Symmetry sectors of the t–J model on a triangle with a tail

The bonds ⟨ij⟩ are 1–2, 1–3, 2–3, 3–4. N electrons, at most one to a site, hop with amplitude −t and interact by Σ J(Sᵢ·Sⱼ − nᵢnⱼ/4). Enclose the lowest eigenvalue E₀, and find its symmetry, for
  (a) N = 2; t = 3; J = 1
  (b) N = 2; t = 1; J = 2
  (c) N = 2; t = −1; J = 2
  (d) N = 2; t = 1 on 1–2, 3–4 and −2 elsewhere; J = 2

Bounds are rounded outwards (lower ones down, upper ones up), and the distance from E₀ to the levels of any other sector is rounded down.

(a) Label an empty site 0, and order the creation operators by site, ↑ before ↓. A symmetry relabels them, and reordering gives a sign. Take Sᶻ = 0, which every multiplet has. Split the 12 states by their signs under the site swap (1 2) and ↑ ↔ ↓. In a sector, the amplitudes of a few configurations fix the rest, and each row below gives Hψ at one of them.

Sector (+ +), on ↑0↓0, ↑00↓, 00↑↓: [[−3, −3, 0], [−3, −3, −3], [0, −6, 0]]. Its characteristic polynomial is x³ + 6x² − 18x − 54. At x = −7.5 − u, it is −(u³ + 16.5u² + 60.75u + 3.375), which has no zero for u ≥ 0, and at x = −7.4 it has the other sign, 2.536. So the lowest root lies between −7.5 and −7.4.

Sector (+ −), on ↑↓00, ↑0↓0, ↑00↓, 00↑↓: [[−1, −6, 0, 0], [−3, −4, −3, 0], [0, −3, −3, −3], [0, 0, −6, −1]]. Its polynomial is x⁴ + 9x³ − 18x² − 149x + 201. At x = −8.84 − u, it is u⁴ + 26.36u³ + 212.1936u² + 484.05…u + 1.01…, and at x = −8.83 it is about −3.81. So the lowest root lies between −8.84 and −8.83.

Sector (− +), on ↑↓00, ↑0↓0, ↑00↓: [[0, −6, 0], [−3, 3, −3], [0, −3, 3]]. Each diagonal entry, less the sizes of the rest of its row, gives the start of a Gershgorin disc: −6, −3, 0. So no level is below −6.

Sector (− −), on ↑0↓0, ↑00↓: [[2, −3], [−3, 3]]. Gershgorin's discs start at −1, 0. So no level is below −1.

So −8.84 ≤ E₀ ≤ −8.83, in sector (+ −). Every level of the other sectors is at least 1.33 higher. Under ↑ ↔ ↓, total spin S has the sign (−1)^(N/2 − S), and only S = 0 and 1 occur. The spin is 0.

(b) Split the 12 states by their signs under the site swap (1 2) and ↑ ↔ ↓.

Sector (+ +), on ↑0↓0, ↑00↓, 00↑↓: [[−1, −1, 0], [−1, −1, −1], [0, −2, 0]]. Gershgorin's discs start at −2, −3, −2. So no level is below −3.

Sector (+ −), on ↑↓00, ↑0↓0, ↑00↓, 00↑↓: [[−2, −2, 0, 0], [−1, −3, −1, 0], [0, −1, −1, −1], [0, 0, −2, −2]]. Its polynomial is x⁴ + 8x³ + 18x² + 8x − 4. At x = −4.29 − u, it is u⁴ + 9.16u³ + 25.4646u² + 20.55…u + 0.0359…, and at x = −4.28 it is about −0.17. So the lowest root lies between −4.29 and −4.28.

Sector (− +), on ↑↓00, ↑0↓0, ↑00↓: [[0, −2, 0], [−1, 1, −1], [0, −1, 1]]. Gershgorin's discs start at −2, −1, 0. So no level is below −2.

Sector (− −), on ↑0↓0, ↑00↓: [[−1, −1], [−1, 1]]. Gershgorin's discs start at −2, 0. So no level is below −2.

So −4.29 ≤ E₀ ≤ −4.28, in sector (+ −). Every level of the other sectors is at least 1.28 higher. The spin is 0.

(c) Split the 12 states by their signs under the site swap (1 2) and ↑ ↔ ↓.

Sector (+ +), on ↑0↓0, ↑00↓, 00↑↓: [[1, 1, 0], [1, 1, 1], [0, 2, 0]]. Gershgorin's discs start at 0, −1, −2. So no level is below −2.

Sector (+ −), on ↑↓00, ↑0↓0, ↑00↓, 00↑↓: [[−2, 2, 0, 0], [1, −1, 1, 0], [0, 1, 1, 1], [0, 0, 2, −2]]. Its polynomial is x⁴ + 4x³ − 2x² − 16x − 4. At x = −3.16 − u, it is u⁴ + 8.64u³ + 19.9936u² + 9.75…u + 0.0830…, and at x = −3.15 it is about −0.012. So the lowest root lies between −3.16 and −3.15.

Sector (− +), on ↑↓00, ↑0↓0, ↑00↓: [[0, 2, 0], [1, −1, 1], [0, 1, −1]]. Gershgorin's discs start at −2, −3, −2. So no level is below −3.

Sector (− −), on ↑0↓0, ↑00↓: [[−3, 1], [1, −1]]. Its polynomial is x² + 4x + 2. The lowest root is −2 − √2 ≈ −3.4142.

So E₀ = −2 − √2 ≈ −3.4142, in sector (− −). Every level of the other sectors is at least 0.25 higher. The spin is 0.

(d) Split the 12 states by their signs under the site swap (1 2) and ↑ ↔ ↓.

Sector (+ +), on ↑0↓0, ↑00↓, 00↑↓: [[−1, −1, 0], [−1, −1, 2], [0, 4, 0]]. Gershgorin's discs start at −2, −4, −4. So no level is below −4.

Sector (+ −), on ↑↓00, ↑0↓0, ↑00↓, 00↑↓: [[−2, 4, 0, 0], [2, −3, −1, 0], [0, −1, −1, 2], [0, 0, 4, −2]]. Its polynomial is x⁴ + 8x³ + 6x² − 40x + 8. At x = −5.63 − u, it is u⁴ + 14.52u³ + 61.0614u² + 60.64…u + 0.446…, and at x = −5.62 it is about −0.15. So the lowest root lies between −5.63 and −5.62.

Sector (− +), on ↑↓00, ↑0↓0, ↑00↓: [[0, 4, 0], [2, 1, −1], [0, −1, 1]]. Gershgorin's discs start at −4, −2, 0. So no level is below −4.

Sector (− −), on ↑0↓0, ↑00↓: [[−1, −1], [−1, 1]]. Gershgorin's discs start at −2, 0. So no level is below −2.

So −5.63 ≤ E₀ ≤ −5.62, in sector (+ −). Every level of the other sectors is at least 1.62 higher. The spin is 0.